Zero-point isotope shift between ¹²⁰Sn¹²C and ¹²⁰Sn¹³C

The ³Σ⁻ state of ¹²⁰Sn¹²C, not rotating and with electron spin ignored, is modelled in cm⁻¹ on the whole line by

H = −3.02897 d²/dx² + V, V = 31390y² + 200y³ + 2200y⁴ − 600y⁵, y = 1 − e⁻ˣ < 1.

Here x = 1.4(r − 2.112) for a bond length r in Å, and the reduced mass 10.9083 u gives the kinetic coefficient K = 3.02897. V was fitted to B3LYP/def2-TZVPP energies from 1.86 to 2.51 Å (rms error 2 cm⁻¹ about its unrounded minimum) and made to keep a single well outside that range; the rounded numbers define H.

For ¹²⁰Sn¹³C (reduced mass 11.7311 u) V is the same and K = 2.81653. With E(K) the lowest eigenvalue, bound Δ = E(3.02897) − E(2.81653), and the rms spread of r in ¹²⁰Sn¹²C. All claims are about this model, not about experiment.

Bounds, including derived ones and any figure marked "at least", are rounded outwards (lower ones down, upper ones up). Percentages of Δ come from the printed bounds, and ⟨V⟩ is the printed upper bound less the kinetic energy.

Sturm's theorem gives V ≥ 31410(y + 2×10⁻⁵)² − 0.08, a Morse curve, so at each K used below

E(K) ≥ 1.00002√(31410K) − K/4 − 0.08.

This is 307.616 for ¹²⁰Sn¹²C and 296.656 for ¹²⁰Sn¹³C. The state exp(−px − be⁻ˣ) has kinetic energy Kp/2. For ¹²⁰Sn¹²C, p = 101.5 and b = 102 give 153.720228 and ⟨V⟩ ≈ 154.035781, so E ≤ 307.756009, with energy variance 0.2751. For ¹²⁰Sn¹³C, p = 105.2 and b = 105.7 give 148.149478 and ⟨V⟩ ≈ 148.638292, so E ≤ 296.787770, with energy variance 0.1022. From V ≥ 31400y² − 1, the next levels are at least 917.3 and 884.8. Temple's inequality subtracts 0.2751/609.54 and 0.1022/588.01, leaving the lower bounds 307.755556 and 296.787595.

Subtracting gives 10.82 ≤ Δ ≤ 11.11 with the Morse bound. But H is linear in K, so E(K) is concave, and the slope Δ/0.21244 lies between those of chords reaching a distance h further out on either side, to fictitious masses. Errors in E are then multiplied by 0.21244/h, while curvature costs more as h grows. With h = 0.1, the Morse formula gives E(3.12897) ≥ 312.641 and E(2.71653) ≥ 291.353, so

(312.641 − 307.756009)/0.1 ≤ Δ/0.21244 ≤ (296.78777 − 291.353)/0.1, or 10.3 ≤ Δ ≤ 11.6.

The table repeats this with three grades of bound on E, each also calculated at the fictitious masses. The last multiplies the trial state by a sextic in y (5 ms per mass), which gives [307.7558075, 307.7558076] and [296.7876927, 296.7876928] for the two real ones.

Δ from | Morse | Temple | Temple, 7 functions
subtraction | [10.82, 11.11] | [10.96778, 10.96842] | [10.9681147, 10.9681149]
h = 1 | [9.9, 12.5] | [10.0, 12.4] | [10.0, 12.4]
h = 0.4 | [10.3, 11.7] | [10.4, 11.7] | [10.4, 11.7]
h = 0.1 | [10.3, 11.6] | [10.68, 11.28] | [10.68, 11.28]
h = 0.03 | [9.7, 12.2] | [10.74, 11.21] | [10.74, 11.21]
h = 0.006 | [5, 16] | [10.75, 11.19] | [10.76, 11.18]

With the Morse bound, subtraction (2.6% of Δ) beats the best chords (12%, at h = 0.1). With Temple's, subtraction (0.0058% of Δ) beats the best chords (4.0%, at h = 0.006). With 7 functions, subtraction (1.8×10⁻⁶% of Δ) beats the best chords (3.8%, at h = 0.006). The table's best ends give 10.9681147 ≤ Δ ≤ 10.9681149 cm⁻¹. The harmonic rule √31390·(√3.02897 − √2.81653) = 11.0098 is too high by at least 0.041; less the Morse term 0.21244/4 it is 10.9567, too low by at least 0.011.

The slope dE/dK is ⟨−d²/dx²⟩. Chords to K = 3.02897 ± 0.003, with 11 functions, put it between 50.691 and 50.717, so Heisenberg's inequality gives Var x ≥ 1/(4·50.717). In the other direction, the sum rule Σₙ(Eₙ − E₀)|x₀ₙ|² = 3.02897 gives Var x ≤ 3.02897/(E₁ − E₀). From V ≥ 31500y² − 3, E₂ ≥ 1522, and Lehmann's method with 10 functions proves E₁ − E₀ ≥ 611.325. Dividing by the scale 1.4 Å⁻¹, the rms spread of r in ¹²⁰Sn¹²C lies in [5.014, 5.028] pm. A grid solution has 5.022 pm, with 0.49% of the sum rule beyond n = 1 (both uncertified). The harmonic value 5.00591 pm is too low by at least 0.0080 pm.

Gaps and ratios use the printed bounds unless stated. Intermediate decimals and uncertified values are each rounded from full precision.